A one-dimensional cluster ABC with contact forces

The real line holds one particle A of mass 1, one particle B of mass 3 and one particle C of mass 1. H = Σpᵢ²/2mᵢ + Σgᵢⱼδ(xᵢ − xⱼ) over three pairs (ħ = 1), where g(AB) = −1, g(AC) = −2 and g(BC) = 0. Is ABC stable, and where is the bottom E of its spectrum?

Decimal bounds, including those on the margin of stability, are rounded outwards (lower ones down, upper ones up). Percentages come from the printed bounds.

A pair of reduced mass μ has the cusp exp(−κ|x|), with κ = −μg: κ(AB) = 1 × 3/4 = 3/4, κ(AC) = 2 × 1/2 = 1 and κ(BC) = 0 × 3/4 = 0. So AB is bound at −½ × 3/4 × 1 = −3/8 and AC is bound at −½ × 1 × 2 = −1.

Hall–Post: the internal kinetic energy is the sum of the pairs' relative ones with weights (mᵢ + mⱼ)/5, and each weight divides that pair's energy. That gives E ≥ −(3/8)/(4/5) − 1/(2/5) = −95/32 ≥ −2.9688.

Barta: E is at least the least Hψ/ψ of any positive ψ. The product ψ of the three cusps cancels every δ, and decays in each gap at the rate a = Σκ of the pairs spanning it. With vᵢ = −∂ᵢ ln ψ/mᵢ, the three orderings up to reflection have
ordering | a | v | Hψ/ψ = −Σ½mv² | probability
ABC | 7/4, 1 | −7/4, 1/4, 1 | −49/32 − 3/32 − 1/2 = −17/8 | 3/14
ACB | 7/4, 3/4 | −7/4, 1, 1/4 | −49/32 − 1/2 − 3/32 = −17/8 | 2/7
BAC | 3/4, 1 | −1/4, −1/4, 1 | −3/32 − 1/32 − 1/2 = −5/8 | 1/2
The least value, in ABC and ACB, proves E ≥ −17/8 = −2.1250. The probabilities go as 1/Πa, and averaging gives E ≤ −11/8 = −1.3750.

The v need not be a gradient. Squaring ∂ᵢ + mᵢvᵢ proves E ≥ −max Σ½mv² whenever the separation speeds of two neighbours, before and after their exchange, add up to at least −2g: 2 for AB, 4 for AC and 0 for BC. The optimum rounds to this, with v reversed and negated in mirror images.
ordering | v | Σ½mv²
ABC | −1.49, 0.23, 0.79 | 1.50145
ACB | −1.49, 0.79, 0.23 | 1.50145
BAC | −0.46, −0.18, 1.54 | 1.5194
In ACB, for instance, AC has 2.28 + 1.72 = 4 with CAB and CB has −0.56 + 0.56 = 0 with ABC. Hence E ≥ −1.5194.

For an upper bound, let the rate in a gap depend freely on the two groups that it separates: a = 1.6 for A–BC, 0.96 for B–AC and 1.2 for C–AB.
ordering | probability, rounded to sum to 1 | v | Σ½mv² | contacts Σga
ABC | 0.2553 | −1.6, 2/15, 1.2 | 2.027 | −1.6
ACB | 0.3192 | −1.6, 0.64, 0.32 | 1.638 | −3.2
BAC | 0.4255 | −0.32, −0.24, 1.2 | 0.9024 | −0.96 − 2.4 = −3.36
The unrounded entries give E ≤ −1.4352, and sums of 3, 8 and 24 such functions give −1.4464, −1.4560 and −1.4579 (0.63 s).

Against E ≤ −1.4579, relative gaps are 104% for Hall–Post, 46% for Barta and 3.4% for the unrounded v, whose bound is −1.5076 (7 ms). Uncertified, the optimum's multipliers (and the trial state) give probability 0.340 (0.398) to BAC, 0.350 (0.322) to ACB and 0.310 (0.280) to ABC, while ⟨δ⟩ is 0.92 (0.85) for AB, 1.05 (1.03) for AC and 0.49 (0.58) for BC.

Thresholds are −1 for B + AC, −3/8 for C + AB and 0 for A + BC. So ABC is stable, by at least 0.4579 and at most 0.5076, against B + AC.